Is there a gap in a chain that penalizes one entangled pair state?

Each site of an infinite chain has the states |0⟩, |1⟩, |2⟩, |3⟩, and H = Σhᵢ, where hᵢ acts on 2 consecutive sites as P₁, the projector on
P₁: 2|03⟩ − 2|12⟩ − 3|20⟩ − |31⟩
Bound Δ, the infimum of the positive spectrum over all finite defects and domain walls between zero-energy states.

All bounds are rounded outwards (lower ones down, upper ones up). The percentage after “at least” comes from the printed bounds, and is rounded down.

The moves conserve the count N(2) + N(3). Up to period 3, the repeating patterns on which no term acts are 0, 1, 2, 3, 01, 23, 001, 011, 013, 021, 023, 132, 223 and 233.

Upper bounds. H maps a finite defect in such patterns only to other shapes and positions of it, and any positive level among these is at least Δ (z is the Bloch phase per step, tried at ±1). A search of hundreds of defects for low levels gave these examples:
- …000 3 111…, …000 12 111… and …000 20 111… form a closed class, which travels in steps of 1. On it 18H = [[5−2z−2z⁻¹,−4+2z⁻¹,−6+3z⁻¹], [−4+2z,4,6], [−6+3z,6,9]]. At z = 1 there are 2 zero modes, and the next level is 7/9.
- …111 2 000…, …111 03 000… and …111 31 000… form a closed class, which travels in steps of 1. On it 18H = [[13+6z+6z⁻¹,−4−6z⁻¹,2+3z⁻¹], [−4−6z,4,−2], [2+3z,−2,1]]. At z = −1 there are 2 zero modes, and the next level is 1/3.

On 3 sites, h₁+h₂ splits the strings on which it acts into connected classes:
003 012 020 031 121 201 311 (and 1 more with this spectrum): [[4,−4,−6,−2,0,0,0], [−4,4,6,2,0,0,0], [−6,6,9,3,0,0,0], [−2,2,3,5,−4,−6,−2], [0,0,0,−4,4,6,2], [0,0,0,−6,6,9,3], [0,0,0,−2,2,3,1]]/18, eigenvalues 0 (×5), 8/9, 10/9
030 103 112 120 131 200 310 (and 1 more with this spectrum): [[4,0,0,−4,0,−6,−2], [0,4,−4,−6,−2,0,0], [0,−4,4,6,2,0,0], [−4,−6,6,13,3,6,2], [0,−2,2,3,1,0,0], [−6,0,0,6,0,9,3], [−2,0,0,2,0,3,1]]/18, eigenvalues 0 (×5), 2/3, 4/3

Lower bounds. Let εₘ be the least nonzero level of m consecutive terms with open ends. Terms more than 1 apart commute, so their products are ≥ 0, and ‖h‖ ≤ 1. Squaring the block and adding its translates, as Knabe did, then gives Δ ≥ (mεₘ − 1)/(m − 1). A semidefinite program also finds a γ for which H² − γH splits into positive m-term pieces and positive distant products, so Δ ≥ γ.
m | largest matrix | εₘ ≥ | in the class of | Knabe | unknowns in the program | γ | seconds
2 | 7 | 2/3 | 030 | 1/3 | 1 | 1/3 | 0.02
3 | 28 | 0.5285 | 0300 | 0.292 | – | not run | 0.02
4 | 58 | 0.4606 | 03000 | 0.2808 | – | not run | 0.07
5 | 232 | 0.4226 | 030000 | 0.278 | – | not run | 0.3

A short certificate, checked exactly, is M = {h₁,h₂} + (1/3)h₁ + (1/3)h₂ ≥ 0, with h² = h. The anticommutators have total weight 1 at distance 1, as in H², and farther terms commute and have products ≥ 0. So the translates of M add up to at most H² − (1/3)H, and Δ ≥ 1/3. On each class of connected states on which a term acts, M is
003 012 020 031 121 201 311 (and 1 more with this spectrum): eigenvalues 0 (×5), 16/81, 40/81
030 103 112 120 131 200 310 (and 1 more with this spectrum): eigenvalues 0 (×6), 8/9

The certificate meets the last defect's level, so Δ = 1/3 exactly. The level ε₅ exceeds Δ by at least 26%.